Three-photon Rabi model with a Kerr term: bounds on ⟨a†a⟩

A doublet (σz = ±1, σ₊ = σ₋† = |↑⟩⟨↓|) couples to an untruncated oscillator a. In units of a's quantum,
H = a†a + σz + 0.02a†²a² + 0.02(a³ + a†³)(σ₊ + σ₋).
Enclose ⟨a†a⟩ in the lowest of the states that H connects to |1,↓⟩ (one quantum).

Bounds are rounded outwards (lower ones down, upper ones up), and pivots are rounded down. Widths come from the printed numbers.

a³σ₊ annihilates |1,↓⟩, and a†³σ₊ and a†³σ₋ alternately generate |1,↓⟩, |4,↑⟩, |7,↓⟩, |10,↑⟩, |13,↓⟩, …. In this chain d(n) = ⟨n|H|n⟩ and β(n) = ⟨n−1|H|n⟩², counting sites from 0.
|6j+1,↓⟩: d(2j) = (6j+1) − 1 + 0.02(6j+1)(6j) = 0.72j² + 6.12j, β(2j) = 0.0004(6j+1)(6j)(6j−1).
|6j+4,↑⟩: d(2j+1) = (6j+4) + 1 + 0.02(6j+4)(6j+3) = 0.72j² + 6.84j + 5.24, β(2j+1) = 0.0004(6j+4)(6j+3)(6j+2).
Thus d = 0, 5.24, 6.84, 12.8, 15.12, 21.8, 24.84, 32.24, … and β = 0, 0.0096, 0.084, 0.288, 0.6864, 1.344, 2.3256, 3.696, ….

The lowest state is a trial state for H + εa†a, whose lowest level therefore obeys E(ε) ≤ E(0) + ε⟨a†a⟩. So E(0) is needed from above, and E(±ε) from below. The state ψ = (50, −1) has Σψ² = 2501 and Σdψ² = 5.24 = 5.24, and the links subtract 2(50√0.0096) ≥ 9.79, so ⟨H⟩ ≤ (5.24 − 9.79)/2501 ≤ −0.0018. Its own value of a†a, (2500 + 4)/2501 ≈ 1.00, is no bound.

For ε = 0.05, d(2j) = 0.72j² + 6.42j + 0.05 and d(2j+1) = 0.72j² + 7.14j + 5.44. For any weight q > 0, a link can lower the energy by at most qψ(n)² + (β/q)ψ(n−1)², by a completed square. So H ≥ diag R, with R(n) = d(n) − q(n) − β(n+1)/q(n+1) and q(0) = 0. The weights q(2j) = 0.02(6j+1)(6j) and q(2j+1) = 0.02(6j+4)(6j+3) give
R(2j) = 0.72j² + 6.42j + 0.05 − 0.02(6j+1)(6j) − 0.02(6j+2) = 6.18j + 0.01,
R(2j+1) = 0.72j² + 7.14j + 5.44 − 0.02(6j+4)(6j+3) − 0.02(6j+5) = 6.18j + 5.1.
Beyond site 3, R(n) ≥ R(4) = 12.37 ≥ x = 0.0481, so there the pivots of H − x, eliminated inwards by p(n) = d(n) − x − β(n+1)/p(n+1), are at least q(n). From q(4) = 3.12, rounding down:
p(3): 13.2519 − 0.6864/3.12 → 13.0319
p(2): 7.1419 − 0.288/13.0319 → 7.1198
p(1): 5.3919 − 0.084/7.1198 → 5.3801
p(0): 0.0019 − 0.0096/5.3801 → 0.0001
All are positive, so E(0.05) ≥ 0.0481.

For ε = −0.05, d(2j) = 0.72j² + 5.82j − 0.05 and d(2j+1) = 0.72j² + 6.54j + 5.04. The same q gives R(2j) = 5.58j − 0.09 and R(2j+1) = 5.58j + 4.7. Beyond site 3, R(n) ≥ R(4) = 11.07 ≥ x = −0.052, and from q(4) = 3.12:
p(3): 12.352 − 0.6864/3.12 → 12.132
p(2): 6.542 − 0.288/12.132 → 6.5182
p(1): 5.092 − 0.084/6.5182 → 5.0791
p(0): 0.002 − 0.0096/5.0791 → 0.0001
So E(−0.05) ≥ −0.052.

Hence ⟨a†a⟩ ≥ (0.0481 + 0.0018)/0.05 = 0.998 (which is trivial) and ⟨a†a⟩ ≤ (−0.0018 + 0.052)/0.05 = 1.004. With more digits in the energies, and ⟨a†a⟩ ≈ 1.00 as the scale:
last site kept | ε | lower | upper | width/⟨a†a⟩
1 | ±0.1 | 1.00067 | 1.00152 | 8.5e-4
1 | ±0.01 | 0.9975 | 1.0047 | 0.0072
1 | ±0.001 | 0.965 | 1.037 | 0.072
3 | ±0.1 | 1.00099 | 1.00113 | 1.4e-4
3 | ±0.01 | 1.001050 | 1.001063 | 1.3e-5
3 | ±0.001 | 1.0010555 | 1.0010576 | 2.1e-6
5 | ±0.1 | 1.00099 | 1.00113 | 1.4e-4
5 | ±0.01 | 1.001050 | 1.001063 | 1.3e-5
5 | ±0.001 | 1.0010558 | 1.0010573 | 1.5e-6

The curvature −E″(0) ≈ 0.0012 adds about 0.0012|ε| to the width at small ε, while errors in the energies are divided by |ε|. From the row with last site 5 and ε = ±0.001, 1.0010558 ≤ ⟨a†a⟩ ≤ 1.0010573.